A rotating quantum dot: 4 spin-polarized electrons with angular momentum 10 at coupling 1/4

In the 2D continuum and in oscillator units, 4 spin-polarized electrons have H = Σ (pᵢ² + rᵢ²)/2 + Σ 1/(4rᵢⱼ), with six pairs. Bound the lowest energy E with total angular momentum 10.

Final and intermediate bounds are rounded outwards (lower ones down, upper ones up), with their coefficients rounded in the safe direction. Gaps come from the printed bounds.

1. No repulsion. Angular momentum 10 takes at least 10 quanta, so E ≥ 10 + 4 = 14.

2. A tangent. 1/r is convex in r², so 1/r ≥ 3/(2d) − r²/(2d³) for any d > 0, which leaves a solvable oscillator. The sum of rᵢⱼ² is the particle number times the sum of squared distances from the centre of mass, so only the relative modes soften, to a frequency Ω. Here Ω² = 1 − 1/d³ and the constant is 2.25/d. The 10 quanta cost 1 each in the centre of mass and Ω < 1 otherwise, so with zero-point motion the oscillators give at least 1 + 13Ω. At and near the optimized d:
d = 2.7: Ω = √(1 − 1/2.7³) ≥ 0.9742 and E ≥ 1 + 13·0.9742 + 2.25/2.7 ≥ 14.4979
d = 3: Ω = √(1 − 1/3³) ≥ 0.9813 and E ≥ 1 + 13·0.9813 + 2.25/3 = 14.5069
d = 3.7: Ω = √(1 − 1/3.7³) ≥ 0.9900 and E ≥ 1 + 13·0.9900 + 2.25/3.7 ≥ 14.4781

3. The hyperradius. With ρ² = Σ rᵢⱼ²/4, convexity bounds the repulsion by g/ρ, where g = (1/4)·6^(3/2)/√4 ≥ 1.8371. States with exactly 10 quanta have densities ρʲexp(−ρ²) with j ≤ 25, so ⟨ρ⟩ ≤ Γ(27/2)/Γ(13) ≤ 3.5711, and the others lie at least 2 higher. By Bazley's projection, E ≥ 14 + min(1.8371/3.5711, 2) ≥ 14.5144.

4. A determinant. Fill the unit oscillator's orbitals, labelled by right and left circular quanta: (1,0) (2,0) (3,0) (4,0) for all spins parallel. The pair distribution follows from the form factors ⟨a|e^(ik·r)|b⟩, quoted without e^(−x/2), where x = k²/2. Each mode contributes the Laguerre polynomial Lₙ(y) on the diagonal, and the squared modulus (m!/n!)y^(n−m)[Lₘ^(n−m)(y)]² between m < n quanta, with y = x/2. The squared form factors between different orbitals are x − x²/2 + x³/16 for (1,0)(2,0); 3x²/8 − x³/8 + x⁴/96 for (1,0)(3,0); x³/12 − x⁴/48 + x⁵/768 for (1,0)(4,0); 3x/2 − 3x²/2 + x³/2 − x⁴/16 + x⁵/384 for (2,0)(3,0); 3x²/4 − x³/2 + 11x⁴/96 − x⁵/96 + x⁶/3072 for (2,0)(4,0); 2x − 3x² + 13x³/8 − 19x⁴/48 + 3x⁵/64 − x⁶/384 + x⁷/18432 for (3,0)(4,0).
The diagonal form factors sum to 4 − 5x + 5x²/4 − 5x³/48 + x⁴/384, whose square is 16 − 40x + 35x² − 40x³/3 + 21x⁴/8 − 55x⁵/192 + 5x⁶/288 − 5x⁷/9216 + x⁸/147456.
Exchange removes the sum of all squared moduli, 4 − x + 9x²/4 − 31x³/24 + 79x⁴/192 − 9x⁵/128 + 31x⁶/4608 − x⁷/3072 + x⁸/147456.
Halving the rest, Σ⟨e^(ik·rᵢⱼ)⟩ = (6 − 39x/2 + 131x²/8 − 289x³/48 + 425x⁴/384 − 83x⁵/768 + 49x⁶/9216 − x⁷/9216)e^(−x). By Fourier transformation, xʲe^(−x) adds to ⟨rˢ⟩ the Gaussian's value times (−s/2)(1 − s/2)…(j − 1 − s/2).
In Σ⟨1/rᵢⱼ⟩ the powers of x count as 1, 1/2, 3/4, 15/8, … times √(π/2), which gives (6 − 39/4 + 393/32 − 1445/128 + 14875/2048 − 26145/8192 + 56595/65536 − 15015/131072)·√(π/2) ≤ 2.5855.
Its centre of mass isn't in the ground state, so the determinant is kept whole, with the oscillator energy 14, half of it kinetic.

5. The upper bound. Stretching that state by t gives ⟨H⟩ ≤ 7/t² + 7t² + 0.64638/t. At t = 1.01, E ≤ 14.6428.

Result: 14.5144 ≤ E ≤ 14.6428. Relative to the trial energy's rise above step 1, 0.6428, the gaps are 21.1% (tangent) and 20.0% (hyperradius).

The single tangent and the same determinant at other couplings, with gaps relative to the upper bound's rise above 14:
Coupling 0.05: 14.10180 ≤ 1 + 13·√(1 − 0.2/2.95³) + 0.45/2.95 ≤ E ≤ 7(1.002² + 1/1.002²) + 0.129275/1.002 ≤ 14.12913, a gap of 21.2%
Coupling 0.15: 14.30474 ≤ 1 + 13·√(1 − 0.6/3³) + 1.35/3 ≤ E ≤ 7(1.007² + 1/1.007²) + 0.387825/1.007 ≤ 14.38650, a gap of 21.2%
Coupling 0.375: 14.7587 ≤ 1 + 13·√(1 − 1.5/3³) + 3.375/3 ≤ E ≤ 7(1.017² + 1/1.017²) + 0.9695625/1.017 ≤ 14.9614, a gap of 21.1%
Coupling 0.625: 15.2585 ≤ 1 + 13·√(1 − 2.5/3³) + 5.625/3 ≤ E ≤ 7(1.03² + 1/1.03²) + 1.6159375/1.03 ≤ 15.5934, a gap of 21.0%
Coupling 1.25: 16.4880 ≤ 1 + 13·√(1 − 5/3.1³) + 11.25/3.1 ≤ E ≤ 7(1.06² + 1/1.06²) + 3.231875/1.06 ≤ 17.1442, a gap of 20.9%